3-state Potts model on the spinel cation lattice, with J₁ and J₂

The infinite spinel cation lattice has sites (1,1,−3), (3,−1,−1) of type A and (0,0,0), (2,2,0), (2,0,2), (0,2,2) of type B, repeated with periods (4,4,0), (4,0,4) and (0,4,4), with metric R² = x² + y² + z². Each site has one of 3 colours s, and H = Σ J δ(sᵢ, sⱼ), counting each pair once, with couplings labelled by symmetry class.

class | R² | example | pairs per site
1 | 8 | (0,0,0) to (2,2,0), B–B | 2
2 | 11 | (−3,1,1) to (0,0,0), A–B | 4

Bound the ground-state energy per site, E₀, for (J₁, J₂) = (3, −1), (4, −3) and (4, 1).

With spatial averages P = ⟨δ(sᵢ, sⱼ)⟩, the energy per site is E = 2J₁P₁ + 4J₂P₂. An inequality that holds in every state of a small cluster can be averaged over all the cluster's symmetry images. That makes it a linear constraint on these moments in any configuration, periodic or not. Below, a, b, c, … are the values on a cluster's sites, in order, and brackets give the classes of their pairs. Each step adds a constraint that the last optimum violates, and minimizes E again. The steps were picked from a wider search, with the final certificate known.

For (3, −1), E = 6P₁ − 4P₂. Term by term, E ≥ −4 at the moments (P₁, P₂) = (0, 1).
On the triangle a (0,0,0), b (−3,1,1), c (0,2,2) [ac in class 1; ab, bc in 2], weights 1, −1, 1 give ⟨Σ N²⟩ = 3 + 2P₁ − 4P₂ ≥ 1, or L₁ = 1 + P₁ − 2P₂ ≥ 0. Here N is the total weight of the sites of one colour, and 3 integers with a given sum have the least Σ N² when as equal as possible. It was −1 at the last optimum; now linear programming gives E ≥ −2 at (0, 1/2).
On the regular tetrahedron a (0,0,0), b (2,2,0), c (2,0,2), d (0,2,2) [all pairs in class 1], unit weights give ⟨Σ N²⟩ = 4 + 12P₁ ≥ 4+1+1, or L₂ = −1 + 6P₁ ≥ 0. It was −1; now E ≥ −4/3 at (1/6, 7/12).
On the tetrahedron a (3,−1,−1), b (0,0,0), c (2,2,0), d (2,0,2) [bc, bd, cd in 1; ab, ac, ad in 2], weights −1, 1, 1, 1 give ⟨Σ N²⟩ = 4 + 6P₁ − 6P₂ ≥ 1+1, or L₃ = 1 + 3P₁ − 3P₂ ≥ 0. It was −1/4; now E ≥ −1 at (1/6, 1/2).
The certificate is E + 1 = (1/3)L₂ + (4/3)L₃, in which no term is negative. From above, a search of periodic cells suggests colour 1 at (0,2,2); colour 2 at (2,0,2); otherwise colour 3, with periods (4,4,0), (4,0,4), (0,4,4) (6-site cell). Per cell 2 of 12 and 12 of 24 pairs are alike, which matches the optimum, so E₀ = −1.
Relative to the ordering energy (a uniformly random configuration’s energy minus this one’s), 2/3 + 1 = 5/3, the gap went 180%, 60%, 20%, 0, and dropping one constraint reopens it to 20% (L₂) or 20% (L₃). For general couplings the multipliers are (J₁ + 2J₂)/3 on L₂ and −4J₂/3 on L₃. Varying J₂ alone, the proof holds for −3/2 ≤ J₂ ≤ 0. Above 0 the structure is beaten by colour 1 where 5x + 3y + z ≡ 0, 3, 21 mod 24; colour 2 for 13, 16, 19, 20; otherwise colour 3 (18-site cell), with moments (1/6, 1/6).

For (4, −3), E = 8P₁ − 12P₂. With L₁ to L₃, E ≥ −16/3 at (1/3, 2/3).
The certificate is E + 16/3 = 4L₁ + (4/3)L₃. Take colour 1 where x + y + z ≡ 0 mod 8; otherwise colour 2 (6-site cell). Per cell 6 of 12 and 18 of 24 pairs are alike, and the moments are (1/2, 3/4), so −16/3 ≤ E₀ ≤ −5. The gap, (4/3)·(1/4) = 1/3, comes from L₃ = 1/4. The search did not close it.
Relative to the ordering energy, −4/3 + 5 = 11/3, the gap is 9.1%, and dropping one constraint widens it to 45% (L₁) or 18% (L₃).

For (4, 1), E = 8P₁ + 4P₂. With L₁ to L₃, E ≥ 4/3 at (1/6, 0).
On the sites of L₃, unit weights give ⟨Σ N²⟩ = 4 + 6P₁ + 6P₂ ≥ 4+1+1, or L₄ = −1 + 3P₁ + 3P₂ ≥ 0. It was −1/2; now E ≥ 2 at (1/6, 1/6).
The certificate is E − 2 = (2/3)L₂ + (4/3)L₄. Take colour 1 where 5x + 3y + z ≡ 0, 3, 21 mod 24; colour 2 for 13, 16, 19, 20; otherwise colour 3 (18-site cell). Per cell 6 of 36 and 12 of 72 pairs are alike, which matches the optimum, so E₀ = 2.
Relative to the ordering energy, 4 − 2 = 2, the gap went 33%, 0, and dropping one constraint reopens it to 33% (L₂) or 33% (L₄). In this structure (2,0,18), (2,0,2) and (2,0,10) and their periodic copies can each change at no cost, and no two share a term, so the residual entropy is at least (1/6) ln 3 per site.

The searches whose results were kept took 0.3 s.